Exact dimer ground states of a spin-(1, 1, ½) chain with one dimer and a lone spin per cell

Each cell n ∈ ℤ has spins aₙ, bₙ and cₙ of lengths 1, 1 and ½ (ħ = 1), in that order. With Tₙ = aₙ + bₙ,

H = D + λV, D = Σₙ 0.5 Tₙ², V = Σₙ [bₙ·Tₙ₊₁ + cₙ·Tₙ₊₁ + 2 aₙ₊₁·Tₙ].

Singlets on these dimers have energy 0. Bracket the range −λ₋ ≤ λ ≤ λ₊ in which no state is lower.

Bounds are rounded outwards (lower ones down, upper ones up), but values after ≈ are rounded to the nearest. Percentages come from the printed bounds.

If C is a spin, or a sum of spins, outside a dimer of total spin T, and has length at most ℓ, then −r T²/2 ≤ C·T ≤ ℓ T²/2, with r = 1 for ℓ = ½ and ℓ + 1 otherwise, the triplet being the worst case. H ≥ 0 as long as each dimer's term in D pays for its terms in λV.

For λ > 0, the terms of V, grouped by dimer, obey (bₙ₋₁ + cₙ₋₁ + aₙ₊₁)·Tₙ + aₙ₊₁·Tₙ ≥ −(7/2 + 2) Tₙ²/2, so λ₊ ≥ 2/11. H is also the sum of the translates of

0.5 T₂² + λ[b₁·T₂ + c₁·T₂ + 2 a₃·T₂],

which on b₁…a₃ first turns negative at |λ| = 0.2336 for total spin 0, 0.1979 for 1, 0.1979 for 2 and 0.6107 for 3 (and no sooner for any other), so λ₊ ≥ 0.197.

Any state with ⟨λV⟩ < 0 wins once |λ| > ⟨D⟩/|⟨V⟩|. Trial states that gained little or nothing are left out. As a product state that repeats every two cells, couple c₁ + a₃ (spin 3/2) with b₂ to total spin ½, pointing up, so that ⟨c₁·b₂⟩ = −5/6, ⟨b₂·a₃⟩ = −5/3, ⟨cᶻ₁⟩ = 5/18, ⟨aᶻ₃⟩ = 5/9 and ⟨bᶻ₂⟩ = −1/3; likewise c₂ + a₄ with b₃, pointing down. Per cell this has ⟨D⟩ = 59/27 and ⟨V⟩ = −544/81, so λ₊ ≤ 177/544 ≈ 0.3254. The best state of a finite run, with singlets and unpolarized lone spins elsewhere, gives λ₊ ≤ 0.3122 on c₁…b₃ (total spin 0), 0.2798 on a₁…b₃ (0) and 0.2670 on c₁…b₄ (½). Matrix-product states of bond dimension χ give λ₊ ≤ 0.8174/3.3379 ≤ 0.2449 (χ = 4), 0.7021/3.0310 ≤ 0.2317 (χ = 8), 0.6767/2.9475 ≤ 0.2296 (χ = 16) and 0.6762/2.9557 ≤ 0.2288 (χ = 32). Sharing each term among its copies in a cluster, equally or optimally, gives these lower bounds on λ₊:

best cluster tried of each length | equal shares | optimized | short of 0.2288 by | time
a₁…b₂ | 0.185 | 0.185 | 19% | 0.03 s
b₁…a₃ | 0.197 | 0.197 | 14% | 0.04 s
a₁…a₃ | 0.169 | 0.208 | 9.1% | 0.1 s
a₁…b₃ | 0.186 | 0.211 | 7.8% | 0.8 s
b₁…a₄ | 0.210 | 0.215 | 6.0% | 3 s

So 0.215 ≤ λ₊ ≤ 0.2288. The lower bound comes from the row b₁…a₄, and the upper from the state with χ = 32, by separate certificates that are not printed.

For λ < 0, the terms of −V, grouped by dimer, obey −(bₙ₋₁ + cₙ₋₁ + aₙ₊₁)·Tₙ − aₙ₊₁·Tₙ ≥ −(5/2 + 1) Tₙ²/2, so λ₋ ≥ 2/7. H is also the sum of the translates of

0.3 T₁² + 0.2 T₂² + λ[b₁·T₂ + c₁·T₂ + 2 a₂·T₁],

which on a₁…b₂ first turns negative at |λ| = 0.3988 for total spin ½, 0.29797 for 3/2, 0.3380 for 5/2 and 0.3878 for 7/2 (and no sooner for any other), so λ₋ ≥ 0.297.

As a product state that repeats every cell, point a₁, b₁, c₁ up. Per cell this has ⟨D⟩ = 3 and ⟨V⟩ = 7, so λ₋ ≤ 3/7 ≈ 0.4286. Finite runs give λ₋ ≤ 0.4212 on a₁…b₃ (total spin 2) and 0.4018 on c₁…b₄ (5/2). Matrix-product states give λ₋ ≤ 1.0545/2.9986 ≤ 0.3517 (χ = 8), 0.6218/1.8596 ≤ 0.3344 (χ = 16) and 0.6022/1.8137 ≤ 0.3321 (χ = 32). The shares printed above for a₁…b₂ are rounded, so its optimized bound below is higher. Clusters give these lower bounds on λ₋:

best cluster tried of each length | equal shares | optimized | short of 0.3321 by | time
a₁…b₂ | 0.295 | 0.299 | 10% | 0.03 s
c₁…b₃ | 0.286 | 0.300 | 9.7% | 0.04 s
b₁…b₃ | 0.249 | 0.301 | 9.4% | 0.1 s
a₁…b₃ | 0.280 | 0.307 | 7.6% | 0.7 s
c₁…b₄ | 0.285 | 0.309 | 7.0% | 3 s

So 0.309 ≤ λ₋ ≤ 0.3321. The lower bound comes from the row c₁…b₄, and the upper from the state with χ = 32, by separate certificates that are not printed.